Weighted cluster bounds for the Hubbard model with correlated hopping on the Cairo pentagonal lattice at n = 1

Spin-½ electrons move on an infinite two-dimensional lattice with sites A, B, C, D, E and F in each cell. Each cell's bonds, with the far end's cell offset in brackets, are of two types:
  α: A–C, A–E, B–D, B–E, B–F(1,0), D–A(1,0), B–C(0,1), F–A(0,1)
  β: C–D, E–F
Coordination numbers are 4 for A and B, and 3 for C, D, E and F.

  H = Σ_bonds [−t T_ij + κ(X_ij + X_ji)] + Σ_sites U d_i,

with T_ij = Σ_σ (c†_iσ c_jσ + h.c.), n_i = n_i↑ + n_i↓, d_i = n_i↑ n_i↓ and X_ij = Σ_σ (c†_iσ c_jσ + h.c.) n_i,−σ. Here t = 1, κ = 0.6 and U = 4. There is n = 1 electron per site, and e is the ground-state energy per site. How well do clusters of 2 to 8 sites bound e from below?

Bounds are rounded outwards (lower ones down, upper ones up), and levels are rounded down unless marked “about”. Unless stated otherwise, gaps and percentages come from the printed numbers.

Single bonds. Sharing each site's terms equally among its bonds writes H − μ Σ n_i, with μ = 3, as a sum of two-site operators h.
  α, 8 per cell (1 = A, 2 = C): h = −T_12 + 0.6(X_12 + X_21) + d_1 + (4/3) d_2 − 0.75 n_1 − n_2. Its covalent and two ionic singlets form [[−1.75, −0.4√2, −0.4√2], [−0.4√2, −0.5, 0], [−0.4√2, 0, −2/3]]. With N = 0 to 4 electrons the lowest levels are 0, −0.875 − 0.125√65 ≥ −1.8828, −2.1577, −35/24 − (1/120)√601 ≥ −1.6627 and −7/6.
  β, 2 per cell (1 = C, 2 = D): h = −T_12 + 0.6(X_12 + X_21) + (4/3)(d_1 + d_2) − (n_1 + n_2). Its covalent and even ionic singlets form [[−2, −0.8], [−0.8, −2/3]]. The levels are 0, −2, −4/3 − (2/15)√61 ≥ −2.3747, −28/15 and −4/3.
A cell has ⟨Σ n_i⟩ = 6, so e ≥ [8 × (−2.1577) + 2 × (−2.3747) + 3 × 6]/6 = −0.6685.

Upper bounds come from trial states. Uncorrelated sites, filled at random so as to minimize just the on-site terms, have energy 0. A Hartree–Fock state in a doubled cell (local spins up to 0.47, hardly any net spin) gives e ≤ −0.1182. Separate strips holding 9/10 of the bonds, in matrix-product states of bond dimension 120, give e ≤ −0.1313. A gap is the distance from a lower bound to −0.1313, relative to the energy 0.1313 gained over the uncorrelated sites.

Anderson's clusters. Averaging a ground state over the lattice's symmetries keeps its energy and gives equivalent terms equal means. The equivalent sites are A ~ B and C ~ D ~ E ~ F. So if a cluster operator h has the same total coefficient, for each type of term, as one cell of H − μ Σ n_i, then 6e − 6μ = ⟨h⟩, which is at least the lowest level λ of h over all sectors of particle number and Sᶻ. Each bound has its own best μ, and a cluster's means refer to a mixture of the lowest states of h with the right density. The table gives the lower bound on e when each total is shared equally, and when the shares are optimized. Sites are named by position, so B10 is site B of cell (1,0).
row | sites | shape | bonds | largest sector | equal weights | optimized | gap | seconds
(a) | A00 C00 D00 | path | 1α 1β | 9 | −0.6055 | −0.4901 | 273% | <0.1
(b) | A00 C00 D00 E00 | path | 2α 1β | 36 | −0.3881 | −0.3393 | 158% | 0.1
(c) | A00 B00 E00 F00 | star | 2α 1β | 36 | −0.3714 | −0.2777 | 112% | 0.1
(d) | A00 B00 C00 D00 E00 | 5-ring | 4α 1β | 100 | −0.2681 | −0.2643 | 101% | 0.2
(e) | A00 B00 C00 D00 A10 | tree | 3α 1β | 100 | −0.3436 | −0.2777 | 112% | 0.2
(f) | A00 B00 C00 D00 E00 F00 | 5-ring, one dangling site | 4α 2β | 400 | −0.3064 | −0.2369 | 80% | 0.5
(g) | B00 A01 B01 C01 D01 A11 | tree | 4α 1β | 400 | −0.2703 | −0.2703 | 106% | 0.1
(h) | A00 B00 C00 D00 E00 F00 C01 | 5-ring, two dangling sites | 5α 2β | 1225 | −0.2734 | −0.2158 | 64% | 3
(i) | A00 B00 D00 E00 F00 C01 F10 | tree | 5α 1β | 1225 | −0.3079 | −0.2009 | 53% | 2
(j) | B00 D00 A10 B10 E10 F10 A11 C11 | two 5-rings | 8α 1β | 4900 | −0.2430 | −0.2176 | 66% | 4
(k) | B00 C00 D00 A10 B10 E10 F10 A11 | 5-ring, three dangling sites | 6α 2β | 4900 | −0.2746 | −0.2178 | 66% | 9
With equal weights (f), (g), (h), (i) and (k) each lose to some smaller cluster. Optimized, (f) with 6 sites beats every equal-weight row. At equal size, optimized (i) beats (h) despite having fewer bonds.

Number the sites as listed, from 1. Row (a) has bonds α 12, β 23. Its optimized weights, at μ = 2.87, round to
  h = −8 T_12 − 2 T_23 + 4.8 X_12 + 4.8 X_21 + 1.2 X_23 + 1.2 X_32 + 8 d_1 + 15.39 d_2 + 0.61 d_3 − 5.74 n_1 − 10.83 n_2 − 0.65 n_3.
With 0, 1, 2, … electrons the lowest levels are about 0.00, −16.84, −20.165, −20.161, −20.151, −15.84, −10.44. The proved minimum gives e ≥ [−20.1650 + 2.87 × 6]/6 ≥ −0.4909. A separate certificate, not shown, has less rounded coefficients, and its own minimum over all particle numbers gives −0.4901.

Row (d) has bonds α 13 15 24 25, β 34. Its optimized weights, at μ = 2.73, round to
  h = −3.94(T_13 + T_24)/2 − 4.06(T_15 + T_25)/2 − 2 T_34 + 2.38(X_13 + X_24)/2 + 2.42(X_15 + X_25)/2 + 2.43(X_31 + X_42)/2 + 2.37(X_51 + X_52)/2 + 2.4(X_34 + X_43)/2 + 8(d_1 + d_2)/2 + 10.01(d_3 + d_4)/2 + 5.99 d_5 − 5.46(n_1 + n_2)/2 − 7(n_3 + n_4)/2 − 3.92 n_5.
The levels are about 0.00, −7.31, −13.23, −16.38, −17.964, −17.966, −16.79, −15.25, −13.51, −11.17, −8.76. The proved minimum gives e ≥ [−17.9664 + 2.73 × 6]/6 = −0.2644. A separate certificate with less rounded coefficients gives −0.2643.

Row (f) has bonds α 13 15 24 25, β 34 56. Its optimized weights, at μ = 3.21, round to
  h = −2.34(T_13 + T_24)/2 − 5.66(T_15 + T_25)/2 − 0.5 T_34 − 1.5 T_56 + 1.76(X_13 + X_24)/2 + 3.04(X_15 + X_25)/2 + 1.27(X_31 + X_42)/2 + 3.53(X_51 + X_52)/2 + 0.52(X_34 + X_43)/2 + 1.13 X_56 + 0.75 X_65 + 8(d_1 + d_2)/2 + 2.82(d_3 + d_4)/2 + 12.84 d_5 + 0.34 d_6 − 6.42(n_1 + n_2)/2 − 2.06(n_3 + n_4)/2 − 10.42 n_5 − 0.36 n_6.
The levels are about 0.00, −12.38, −16.77, −19.19, −20.35, −20.677, −20.681, −20.684, −20.29, −19.87, −18.96, −17.22, −14.52. The proved minimum gives e ≥ [−20.6845 + 3.21 × 6]/6 ≥ −0.2375. A separate certificate with less rounded coefficients gives −0.2369.

Row (i) has bonds α 14 23 24 26 27, β 45. In its certificate, at μ = 3.62, h is the sum over rows of the coefficient times the average of the operators.
operators | equal share | mean at equal shares (uncertified) | optimized coefficient, rounded
T_ij on α bonds, total −8:
  T_14 | 1/5 | 0.70 | −1.62
  T_23, T_26, T_27 | 3/5 | 0.77 | −3.49
  T_24 | 1/5 | 0.43 | −2.89
d_i on A and B, total 8:
  d_1 | 1/2 | 0.05 | 0.32
  d_2 | 1/2 | 0.07 | 7.68
d_i on C, D, E and F, total 16:
  d_3, d_6, d_7 | 3/5 | 0.05 | 1.66
  d_4 | 1/5 | 0.07 | 13.24
  d_5 | 1/5 | 0.10 | 1.1
X_ij on α bonds with i on A and B, total 4.8:
  X_14 | 1/5 | 0.43 | 0.58
  X_23, X_26, X_27 | 3/5 | 0.33 | 2.77
  X_24 | 1/5 | 0.16 | 1.45
X_ij on α bonds with i on C, D, E and F, total 4.8:
  X_32, X_62, X_72 | 3/5 | 0.43 | 1.57
  X_41 | 1/5 | 0.26 | 1.38
  X_42 | 1/5 | 0.14 | 1.85
X_ij on β bonds, total 2.4:
  X_45 | 1/2 | 0.53 | 1.7
  X_54 | 1/2 | 0.69 | 0.7
n_i on A and B, total −7.24:
  n_1 | 1/2 | 1.03 | −0.23
  n_2 | 1/2 | 0.94 | −7.01
n_i on C, D, E and F, total −14.48:
  n_3, n_6, n_7 | 3/5 | 1.02 | −1.25
  n_4 | 1/5 | 0.92 | −12.5
  n_5 | 1/5 | 1.04 | −0.73
The terms that leave no choice add −2 T_45.
The levels are about 0.00, −14.20, −21.17, −21.95, −22.63, −22.87, −22.926, −22.926, −22.925, −22.922, −22.85, −22.48, −22.08, −20.79, −19.44. The proved minimum gives e ≥ [−22.9257 + 3.62 × 6]/6 ≥ −0.2010. A separate certificate with less rounded coefficients gives −0.2009. Equal weights let ⟨T_23⟩ exceed ⟨T_24⟩ by 0.34, and the optimum brings both to about 0.56.

Reweighting (i) gains 0.1070, or 61% of its gap at equal weights. By the unrounded bounds of separate runs, reweighting only X_ij gives 12% of that gain, only n_i gives 7%, only T_ij gives 6% and only d_i gives 2%. Reweighting all but X_ij gives 93%, all but n_i gives 44%, all but T_ij gives 91% and all but d_i gives 12%.

The gap 0.0696 of (i) splits among the terms of H by the difference of their uncertified means:
term | coefficient per site | mean in the bound | in the best trial state | part of the gap
T_ij on α bonds | −4/3 | 0.5614 | 0.3488 | 0.2835
T_ij on β bonds | −1/3 | 0.6878 | 0.4962 | 0.0639
d_i on A and B | 4/3 | 0.0562 | 0.0325 | −0.0316
d_i on C, D, E and F | 8/3 | 0.0527 | 0.0311 | −0.0576
X_ij on α bonds with i on A and B | 0.8 | 0.2534 | 0.1671 | −0.0690
X_ij on α bonds with i on C, D, E and F | 0.8 | 0.2786 | 0.1748 | −0.0830
X_ij on β bonds | 0.4 | 0.3399 | 0.2483 | −0.0366

Result: −0.2009 ≤ e ≤ −0.1313, a gap of 53%. The lower bound comes from the separate certificate for row (i). The best mean-field energy found, −0.1182, is too high by 0.0131 to 0.0827.